Free energy of the spin-½ XYZ model on the square lattice with two types of bond at T = 8

The infinite square lattice has a site at each integer (x,y). Sites that differ by (1,0) share a bond of type 1, and those that differ by (0,1) share a bond of type 2. Each site has Pauli matrices X, Y, Z, and H is the sum of XᵢXⱼ − 2 YᵢYⱼ + 4 ZᵢZⱼ over bonds of type 1 and (1/2) XᵢXⱼ − YᵢYⱼ + 2 ZᵢZⱼ over bonds of type 2. Bound f = −T ln tr e^(−H/T) per site.

Bounds are rounded outwards (lower ones down, upper ones up). Gaps and their scale Δ come from the printed numbers, and Δ is rounded up.

Cover the lattice with copies of a tile of N sites. The product of their Gibbs states gives Nf ≤ −T ln tr e^(−H_tile/T) + ⟨cut bonds⟩ (Gibbs–Bogoliubov). For a lower bound, put bonds related by H's symmetries in one class, and divide each coupling in the tile by the share of its class that the tiles keep. H is then the mean of that tiling's symmetric images, and as f is concave in H, Nf is at least the scaled tile's free energy.

The tile 1 = (−1,0), 2 = (0,0), repeated by (2,0) and (0,1), has these levels.
even number of ↓: on ↑↑, ↓↓, [4, 3; 3, 4] gives 1, 7
odd number of ↓: on ↑↓, ↓↑, [−4, −1; −1, −4] gives −5, −3
The trace is e^(5/8) + e^(3/8) + e^(−1/8) + e^(−7/8) ≈ 4.6226, and the cut bonds average zero, so f ≤ −6.1238. It lacks a class of bond, and so gives no lower bound.

The tile 1 = (−1,0), 2 = (0,0), 3 = (1,0), repeated by (3,0) and (0,1), has these levels.
even number of ↓: on ↑↑↑, ↑↓↓, ↓↑↓, ↓↓↑, [8, 3, 0, 3; 3, 0, −1, 0; 0, −1, −8, −1; 3, 0, −1, 0] gives −8.279, −1.570, 0, 9.849
odd number of ↓: on ↑↑↓, ↑↓↑, ↓↑↑, ↓↓↓, [0, −1, 0, 3; −1, −8, −1, 0; 0, −1, 0, 3; 3, 0, 3, 8] gives −8.279, −1.570, 0, 9.849
With them unrounded, the trace is 2e^(1.03485249) + 2e^(0.1962335) + 2 + 2e^(−1.2310860) ≈ 10.64695, so f ≤ −6.3073.

The tile 1 = (−1,0), 2 = (0,0), 3 = (1,0), 4 = (2,0), repeated by (4,0) and (0,1), has these levels.
even number of ↓: the characteristic polynomial has the factor E⁴ − 210E² − 576E + 945, and the levels are −12.579, −4 − √65, 4 − √73, −4.167, 1.156, −4 + √65, 4 + √73, 15.590
odd number of ↓: −7, 1 − 2√10, 2 − √41, −1 − 2√2, −1 + 2√2, 3, 1 + 2√10, 2 + √41
With them unrounded, the trace is e^(1.57) + e^(1.51) + e^(7/8) + e^(0.67) + e^(0.57) + … ≈ 24.527, so f ≤ −6.3995.

These are the bounds from the tiles found to keep the most squared coupling, with times that leave out that search.
N | bonds kept | f ≥ | f ≤ | time
2 | 1 of 4 | – | −6.1238 | 0.01 s
3 | 2 of 6 | – | −6.3073 | <0.01 s
4 | 3 of 8 | – | −6.3995 | <0.01 s
5 | 4 of 10 | – | −6.4547 | <0.01 s
6 | 5 of 12 | – | −6.4916 | 0.01 s
7 | 6 of 14 | – | −6.5179 | 0.01 s
8 | 10 of 16 | −7.7212 | −6.5835 | 0.06 s
9 | 8 of 18 | – | −6.5530 | 0.08 s
10 | 13 of 20 | −7.6451 | −6.6414 | 0.7 s

Now order the sites by y, then x. Give each a shield, a few earlier sites, and let h be its bonds to earlier sites. By strong subadditivity, f is at least the mean over sites of ⟨h⟩ − T[S(site and shield) − S(shield)]. Each term alone is at least −T ln λmax(R), where R is e^(−h/T) traced over the site.
(0,0) has the earlier neighbours (−1,0), (0,−1), and R has eigenvalues 2.074, 2.208, 2.609, 2.709. Its shield then grows by (1,−1), (2,−1), (3,−1), (−2,0).
So −8 ln(2.709) gives f ≥ −7.98. The Markov entropy decomposition instead minimizes that mean over density matrices that agree wherever their images under H's symmetries overlap, with shields grown to k sites. Its gap to the best tiling's f ≤ −6.6414 is given relative to Δ = 1.60, the most that the best lower bound lets f lie below −T ln 2.
k | unknown averages | f ≥ | gap/Δ | time
2 | 9 | −7.6963 | 66% | 0.05 s
3 | 27 | −7.3559 | 45% | 0.06 s
4 | 111 | −7.2163 | 36% | 0.2 s
5 | 477 | −7.1888 | 34% | 3 s
6 | 1593 | −7.1442 | 31% | 140 s

These are some uncertified averages in the density matrices that attain those bounds, with a dash where none of them holds the sites.
average | k = 2 | k = 3 | k = 6
⟨XX⟩ on (0,0), (1,0) | 0.006 | 0.006 | −0.0004
⟨YY⟩ on (0,0), (1,0) | 0.088 | 0.091 | 0.133
⟨ZZ⟩ on (0,0), (1,0) | −0.613 | −0.621 | −0.550
⟨XX⟩ on (0,0), (0,1) | −0.001 | −0.014 | −0.017
⟨YY⟩ on (0,0), (0,1) | 0.065 | 0.085 | 0.085
⟨ZZ⟩ on (0,0), (0,1) | −0.610 | −0.490 | −0.406
⟨ZZ⟩ on (0,0), (1,−1) | 0.964 | 0.607 | 0.369
⟨ZZ⟩ on (−1,0), (1,−1) | – | −0.942 | −0.365

For comparison, the high-temperature series −T ln 2 − (105/8)T⁻¹ + 9T⁻² + (875/64)T⁻³ is no bound. It is set beside the bounds on f here.
T | k = 4 ≥ | tiles ≤ | series
32 | −22.584 | −22.477 | −22.582
16 | −11.892 | −11.667 | −11.872
8 | −7.217 | −6.641 | −7.018
4 | −6.100 | −4.763 | −5.278
2 | −6.056 | −4.395 | −3.990